Bounding an observable with 2-RDM conditions: one C–C σ bond and one C–H σ bond of methylketene with its C1–C2 bond stretched to 2.00 Å

Methylketene (C₃H₄O, SMILES CC=C=O, with its heavy atoms numbered from the left), with its C1–C2 bond stretched from 1.51 to 2.00 Å. Bond lengths in Å: C1–H7 1.09. We keep 4 electrons in 4 atom-centred combinations of RHF/6-31G orbitals, and freeze the other 26. They are 1 = sp(C1→H7), 2 = s(H7), 3 = sp(C1→C2), 4 = sp(C2→C1).

H = Σ h_pq E_pq + ½ Σ (pq|rs)(E_pq E_rs − δ_qr E_ps), where E_pq = a_p†a_q + b_p†b_q, and a and b annihilate up and down electrons. Our bounds are for this finite model, defined by these rounded integrals, with h_pq = h_qp, (pq|rs) = (qp|rs) = (rs|pq) and all others zero. All energies are in millihartree.
h11 = −1797, h22 = −1433, h33 = −1697, h44 = −1409, h12 = −421, h13 = −115, h14 = −25, h23 = −11, h24 = −21, h34 = −182
(11|11) = 789, (11|22) = 490, (11|33) = 602, (11|44) = 298, (22|22) = 823, (22|33) = 360, (22|44) = 221, (33|33) = 664, (33|44) = 372, (44|44) = 694
(12|12) = 13, (13|13) = 62, (14|14) = 2, (23|23) = 6, (34|34) = 10
(11|12) = 4, (11|13) = 20, (11|14) = 7, (11|23) = 3, (11|24) = −2, (11|34) = −25, (22|12) = 25, (22|13) = 10, (22|14) = 6, (22|23) = −23, (22|24) = −5, (22|34) = −9, (33|12) = −15, (33|13) = 28, (33|14) = 2, (33|23) = 16, (33|34) = −13, (44|12) = −3, (44|13) = 23, (44|14) = −7, (44|23) = 12, (44|24) = −1, (44|34) = −6
(12|13) = 3, (12|23) = −3, (12|34) = 1, (13|14) = −5, (13|23) = −1, (13|24) = 1, (13|34) = 3, (24|34) = 1

We want two-sided bounds on A = E32, the bond order between s(H7) and sp(C1→C2), in the lowest singlet. Which conditions matter for it? The variational 2-RDM (two-electron reduced density matrix) lower bound, or bootstrap, is a semidefinite program. Its unknowns are the one- and two-body moments (expectation values), and it minimizes ⟨H⟩ under conditions that the true state meets. The moments that it finds, the minimizer, need not be those of any state. They can be taken real, and averaged over spin rotations. We start with the sum rules ⟨N⟩ = 4, ⟨E_pq N⟩ = 4⟨E_pq⟩ and ⟨S²⟩ = 0, and with ⟨O†O⟩ ≥ 0 for every O that removes two electrons (the P condition), adds two (Q) or moves one (G). To bound A, we minimize ⟨A⟩ or ⟨−A⟩ instead, with the ceiling ⟨H⟩ ≤ −5041.33, which is just above the energy of the trial state. At each step we try further conditions, going on to larger ones, up to a limit, if none gains much. We shortlist them by their results, and from that list keep the cheapest that narrows the range at least two thirds as much as the best. Tables also give the gain in the energy bound.

For orbital 1, say, α1 = a1†a1, β1 = b1†b1, α1′ = 1 − α1, n1 = E11, m1 = 2 − n1, q1 = n1 − 1, S1 is its spin, and s1 projects on single occupation. A configuration lists the number of electrons in each orbital. We compare with a trial state, here the lowest singlet eigenvector, at −5041.338. Its main configurations, with their weights rounded down, are 1111 37.8%, 2011 17.2%, 1102 12.8%, 0211 9.7%, 1120 7.3%, 2002 7.1%. Numbers are computed in floating point unless they are called proved. Proved bounds are rounded outwards. Unproved energies and gains can be off by 1 in their last digit, as we round them so that they add up. Working uses the printed numbers, an expectation value given without working uses the unrounded moments, and a 0 may be a small number rounded.

The trial state has ⟨A⟩ = −0.0118. Adding λA to H, made Hermitian, would change its energy by λ⟨A⟩ − ½χλ² to second order, with χ = 0.719 per hartree. So actual states with a small extra energy g can shift ⟨A⟩ by about √(2χg). P, Q and G bound the energy by −5042.550, which is g = 1.220 below the ceiling, and that suggests a range of ±0.0419. Diagonalizing H + λA for all λ shows that actual singlet states within that g shift it by −0.0419 and +0.0419 at most.

Step 1. The range is −0.0540 to 0.0298, a width of 0.0838. We always look at the end that is further from the trial state's value. Here that is the lower end, the minimizer of ⟨A⟩. We show a few of the moments, rounded, in units of 10⁻⁴. We mostly pick ones that differ a lot from the trial state's, or that A or a test below depends on.
moment | meaning | trial state | minimizer
S1·S3 | spin correlation of sp(C1→H7) and sp(C1→C2) | 123 | 194
S1·S4 | spin correlation of sp(C1→H7) and sp(C2→C1) | −129 | −204
S2·S3 | spin correlation of s(H7) and sp(C1→C2) | −129 | −201
S3·S4 | spin correlation of sp(C1→C2) and sp(C2→C1) | −4854 | −4868
E32 | an electron from s(H7) to sp(C1→C2) | −118 | −540
E41 | an electron from sp(C1→H7) to sp(C2→C1) | 119 | 501
E31² | a pair from sp(C1→H7) to sp(C1→C2) | −74 | −126
Against the trial state, the minimizer changes the terms of H that move no electrons by −1.85. Among the others, it saves most on moving an electron from sp(C1→H7) to sp(C2→C1) (−1.48).

In the first two steps we search separately for broken equations ⟨[H, E_pq]⟩ = 0, and may reserve a numbered test for one of them, even if other kinds of test promise more. To find the other numbered tests, we scan thousands of simple inequalities at the minimizer, and pick a few that it breaks, favouring short ones with a large estimated gain.

(1) An eigenstate's energy doesn't change to first order when sp(C1→H7) is rotated into sp(C1→C2), so ⟨[H, E31]⟩ = 0. We write out the commutator's largest terms, with the moments as plain numbers, and add the others last.
⟨[H, E31]⟩ = ⟨393 E32 + 20 E21 + 28 s3 − 20 s1 − 229 E41 − 23 E21n2 + 10 E43 + …⟩ = 393(−0.054) + 20(0.9709) + 28(0.65) − 20(0.5825) − 229(0.0501) − 23(0.4114) + 10(0.9397) + (−21.51) ≈ −28.3, which is impossible.

Erdahl's T2 condition is ⟨O†O + OO†⟩ ≥ 0 for any sum O of products of a creator followed by two annihilators. The three-body terms cancel.
(2) This tests the amplitude for moving two electrons from sp(C1→H7) and s(H7) to sp(C1→C2) and sp(C2→C1) with the T2 operators u = b3†a3a4, v = b3†a1a2 and w = b2†a2a4, writing (u,v) for ⟨u†v + vu†⟩.
(u,u) = ⟨α3β3′α4 + α3′β3α4′⟩ = ⟨½ s3 + ⅔ S3·S4⟩ = ½(6500) + ⅔(−4868) ≈ 4.7
(v,v) = ⟨α1α2β3′ + α1′α2′β3⟩ = ⟨¼ + ¼ q1q2 − ¼ q1q3 − ¼ q2q3 + ⅓ S1·S2 + ⅓ S1·S3 + ⅓ S2·S3⟩ = 2500 + ¼(−4154) − ¼(−398) − ¼(373) + ⅓(−4358) + ⅓(194) + ⅓(−201) = 12.75
(w,w) = ⟨α2β2′α4 + α2′β2α4′⟩ = ⟨½ s2 + ⅔ S2·S4⟩ = ½(5833) + ⅔(184) ≈ 3039
(u,v) = ⟨a3†a4†a2a1⟩ = ⟨⅙ E31E42 − ⅙ E41E32⟩ = ⅙(145) − ⅙(106) = 6.5
(u,w) = ⟨−a2†b3†b2a3⟩ = ⟨⅔ S2·S3⟩ = ⅔(−201) = −134
(v,w) = ⟨a4†b3†b2a1⟩ = ⟨⅙ E31E42 + ⅓ E41E32⟩ = ⅙(145) + ⅓(106) = 59.5
For O = 20u − 10v + w, (O,O) = 400(4.7) + 100(12.75) + 3039 − 400(6.5) + 40(−134) − 20(59.5) = −2956, which is impossible. The trial state gives 1494.

T1 is like T2, but for products of three annihilators. Braces limit O to some orbitals. Three sets in braces give the orbitals for each of O's three factors. Doublet or quartet limits O to that spin. The Brillouin conditions are ⟨[H, E_pq]⟩ = 0, which holds in any eigenstate.
A condition's cost is its number of Lagrange multipliers: one for an equation or inequality, and r(r + 1)/2 for each spin block with r rows, which makes 424 for P, Q and G.
To search for good orbitals for a type of condition, we estimate the gains of many choices for the end that we look at, solve with up to three of the most promising, and list the best for that end. Other candidates may just take the orbitals of a numbered test. In all we solve with 12 conditions, and list 6.
condition | cost | energy gain | least ⟨A⟩ | greatest ⟨A⟩ | width
(1) alone | 1 | 0.000 | −0.0205 | −0.0036 | 0.0169
T1 on {1,3} | 3 | 0.000 | −0.0540 | 0.0298 | 0.0838
Brillouin conditions | 6 | 0.000 | −0.0169 | −0.0071 | 0.0098
(2) for every choice of orbitals | 24 | 0.259 | −0.0480 | 0.0272 | 0.0752
T2 on {1,3}†{4}{1,3} | 46 | 0.292 | −0.0487 | 0.0244 | 0.0731
doublet T2 on {2,3}†{2}{1,3,4} | 78 | 0.412 | −0.0464 | 0.0226 | 0.0690
The Brillouin conditions close 0% of the energy gap, but 88% of the range. We keep (1) alone.

Step 2. We look at the lower end, the minimizer of ⟨A⟩.
moment | meaning | trial state | minimizer
q4 | excess electrons in sp(C2→C1) | 1025 | 804
S1·S3 | spin correlation of sp(C1→H7) and sp(C1→C2) | 123 | 204
E32 | an electron from s(H7) to sp(C1→C2) | −118 | −205
E31² | a pair from sp(C1→H7) to sp(C1→C2) | −74 | −124
E42n4 | an electron from s(H7) to sp(C2→C1), times electrons in sp(C2→C1) | −86 | −211

(3) An eigenstate's energy doesn't change to first order when s(H7) is rotated into sp(C2→C1), so ⟨[H, E42]⟩ = 0.
⟨[H, E42]⟩ = ⟨−23 E21 + 17 E43 + 36 E23E42 − 758 E42 + 473 E42n4 + 16 E43m3 − 14 E43n4 + …⟩ = −23(0.9728) + 17(0.9403) + 36(−0.411) − 758(−0.0168) + 473(−0.0211) + 16(0.5258) − 14(0.5256) + 11.97 ≈ −5.41, which is impossible.

(4) This tests the amplitude for moving two electrons from sp(C1→H7) and sp(C1→C2) to s(H7) and sp(C2→C1) with the T1 operators u = a1a2b3, v = a1b2a3 and w = a2b2a4.
(u,u) = ⟨α1α2β3 + α1′α2′β3′⟩ = ⟨¼ + ¼ q1q2 + ¼ q1q3 + ¼ q2q3 + ⅓ S1·S2 − ⅓ S1·S3 − ⅓ S2·S3⟩ = 2
(v,v) = ⟨α1β2α3 + α1′β2′α3′⟩ = ⟨¼ + ¼ q1q2 + ¼ q1q3 + ¼ q2q3 − ⅓ S1·S2 + ⅓ S1·S3 − ⅓ S2·S3⟩ = 3055
(w,w) = ⟨α2β2α4 + α2′β2′α4′⟩ = ⟨½ − ½ s2 + ½ q2q4⟩ = 1893
(u,v) = ⟨−a2†b3†b2a3⟩ = ⟨⅔ S2·S3⟩ = −138
(u,w) = ⟨a4†b2†b3a1⟩ = ⟨⅙ E21E43 + ⅓ E41E23⟩ = −75
(v,w) = ⟨a2†a4†a3a1⟩ = ⟨⅙ E21E43 − ⅙ E41E23⟩ = 2228
For O = 9u + v − w, (O,O) = 81(2) + 3055 + 1893 + 18(−138) − 18(−75) − 2(2228) = −480, which is impossible. The trial state gives 85.

We solve with 11 conditions, and list 7.
condition | cost | energy gain | least ⟨A⟩ | greatest ⟨A⟩ | width
(3) alone | 1 | 0.000 | −0.0195 | −0.0045 | 0.0150
Brillouin conditions | 6 | 0.000 | −0.0169 | −0.0071 | 0.0098
quartet T1 | 10 | 0.000 | −0.0205 | −0.0036 | 0.0169
(4) for every choice of orbitals | 24 | 0.369 | −0.0191 | −0.0046 | 0.0145
T1 on {2}{1,2}{3,4} | 24 | 0.460 | −0.0187 | −0.0048 | 0.0139
T1 on {3}{1,3}{2,3,4} | 31 | 0.590 | −0.0178 | −0.0057 | 0.0121
T1 on {1,2,3} | 37 | 0.522 | −0.0185 | −0.0056 | 0.0129
We keep the Brillouin conditions.

Step 3. We look at the lower end, the minimizer of ⟨A⟩.
moment | meaning | trial state | minimizer
S1·S2 | spin correlation of sp(C1→H7) and s(H7) | −4344 | −4387
S1·S3 | spin correlation of sp(C1→H7) and sp(C1→C2) | 123 | 177
S2·S4 | spin correlation of s(H7) and sp(C2→C1) | 119 | 178
E32 | an electron from s(H7) to sp(C1→C2) | −118 | −169
E31² | a pair from sp(C1→H7) to sp(C1→C2) | −74 | −148

(5) This tests the amplitude for moving an electron from sp(C1→H7) to sp(C1→C2) with the T2 operators u = b2†a1a2, v = b4†a3a4 and w = b4†a1a4.
(u,u) = ⟨α1α2β2′ + α1′α2′β2⟩ = ⟨½ s2 + ⅔ S1·S2⟩ = ½(5854) + ⅔(−4387) ≈ 2.3
(v,v) = ⟨α3α4β4′ + α3′α4′β4⟩ = ⟨½ s4 + ⅔ S3·S4⟩ = ½(6514) + ⅔(−4880) ≈ 3.7
(w,w) = ⟨α1α4β4′ + α1′α4′β4⟩ = ⟨½ s4 + ⅔ S1·S4⟩ = ½(6514) + ⅔(−183) = 3135
(u,v) = 0
(u,w) = ⟨−a2†b4†b2a4⟩ = ⟨⅔ S2·S4⟩ = ⅔(178) ≈ 119
(v,w) = ⟨a3†a1α4 − a3†a1β4⟩ = ⟨−⅙ E31 − ⅙ E31q4 − ⅓ E41E34⟩ = −⅙(132) − ⅙(30) − ⅓(116) ≈ −66
For O = 20u − 10v − w, (O,O) = 400(2.3) + 100(3.7) + 3135 − 400(0) − 40(119) + 20(−66) = −1655, which is impossible. The trial state gives 2953.

We can ask that a few orbitals have a positive reduced density matrix, with only the electron numbers and spins that the other orbitals can complete. Its higher moments are new unknowns, shared with any other condition on those orbitals. The stability condition is ⟨[O†, [H, O]]⟩ ≥ 0 for every combination O of the E_pq, which keeps N and S and so can't lower the energy.
We solve with 13 conditions, and list 7.
condition | cost | energy gain | least ⟨A⟩ | greatest ⟨A⟩ | width
(5) with any coefficients | 6 | 0.018 | −0.0167 | −0.0071 | 0.0096
quartet T1 | 10 | 0.000 | −0.0169 | −0.0071 | 0.0098
density matrix of {1,2} | 15 | 0.000 | −0.0169 | −0.0071 | 0.0098
(5) for every choice of orbitals | 24 | 0.267 | −0.0164 | −0.0072 | 0.0092
T1 on {2,4}{2,4}{1,3,4} | 58 | 0.751 | −0.0145 | −0.0088 | 0.0057
stability condition | 136 | 0.000 | −0.0169 | −0.0071 | 0.0098
T2 on {2,4}†{1,3}{2,4} | 172 | 0.603 | −0.0148 | −0.0083 | 0.0065
We keep T1 on {2,4}{2,4}{1,3,4}.

Step 4. We look at the upper end, the minimizer of ⟨−A⟩.
moment | meaning | trial state | minimizer
q1q3 | excess electrons in sp(C1→H7) times excess electrons in sp(C1→C2) | −377 | −412
S1·S3 | spin correlation of sp(C1→H7) and sp(C1→C2) | 123 | 153
S2·S3 | spin correlation of s(H7) and sp(C1→C2) | −129 | −160
E32 | an electron from s(H7) to sp(C1→C2) | −118 | −88
E41 | an electron from sp(C1→H7) to sp(C2→C1) | 119 | 156

(6) This tests the amplitude for moving two electrons from sp(C1→H7) and sp(C1→C2) to s(H7) and sp(C2→C1) with the T1 operators u = b1a3a4, v = a1b3a4 and w = a2a4b4.
(u,u) = ⟨β1α3α4 + β1′α3′α4′⟩ = ⟨¼ + ¼ q1q3 + ¼ q1q4 + ¼ q3q4 − ⅓ S1·S3 − ⅓ S1·S4 + ⅓ S3·S4⟩ = 3
(v,v) = ⟨α1β3α4 + α1′β3′α4′⟩ = ⟨¼ + ¼ q1q3 + ¼ q1q4 + ¼ q3q4 − ⅓ S1·S3 + ⅓ S1·S4 − ⅓ S3·S4⟩ = 3140
(w,w) = ⟨α2α4β4 + α2′α4′β4′⟩ = ⟨½ − ½ s4 + ½ q2q4⟩ = 1549
(u,v) = ⟨−a1†b3†b1a3⟩ = ⟨⅔ S1·S3⟩ = 102
(u,w) = ⟨a2†b4†b1a3⟩ = ⟨⅙ E21E43 + ⅓ E41E23⟩ = −55
(v,w) = ⟨−a2†b4†b3a1⟩ = ⟨−⅓ E21E43 − ⅙ E41E23⟩ = −2156
For O = 7u − v − w, (O,O) = 49(3) + 3140 + 1549 − 14(102) − 14(−55) + 2(−2156) = −134, which is impossible. The trial state gives 86.

A triangle inequality says that the probabilities of an occupation pattern on three spin orbitals and of its opposite have a nonnegative sum.
We solve with 12 conditions, and list 6.
condition | cost | energy gain | least ⟨A⟩ | greatest ⟨A⟩ | width
(6) alone | 1 | 0.017 | −0.0145 | −0.0089 | 0.0056
T2 on {1,2} | 39 | 0.000 | −0.0145 | −0.0088 | 0.0057
quartet T2 on {2,3,4} | 45 | 0.151 | −0.0143 | −0.0094 | 0.0049
all triangle inequalities | 112 | 0.000 | −0.0145 | −0.0088 | 0.0057
all of T1 | 220 | 0.413 | −0.0129 | −0.0108 | 0.0021
T2 on {1,3,4}†{1,2}{2,3,4} | 681 | 0.372 | −0.0132 | −0.0105 | 0.0027
We keep all of T1.

T2′ extends T2 by letting each of its two squares add its own single annihilators, on any of the same orbitals, to O.
For comparison, we add whole conditions to P, Q and G in place of ours.
condition | cost | energy gap | width | width with the Brillouin conditions too
all of T1 | 220 | 0.048 | 0.0181 | 0.0020
all of T2′ | 2928 | 0.000 | 0.0069 | 0.0008

For the conditions that we kept, the Lagrange multipliers write A and −A as constants plus terms with nonnegative expectation values (sum-of-squares certificates, too long to print). Rounding them and the trial state, checking in exact arithmetic and rounding the result outwards proves −0.0129 ≤ ⟨A⟩ ≤ −0.0108.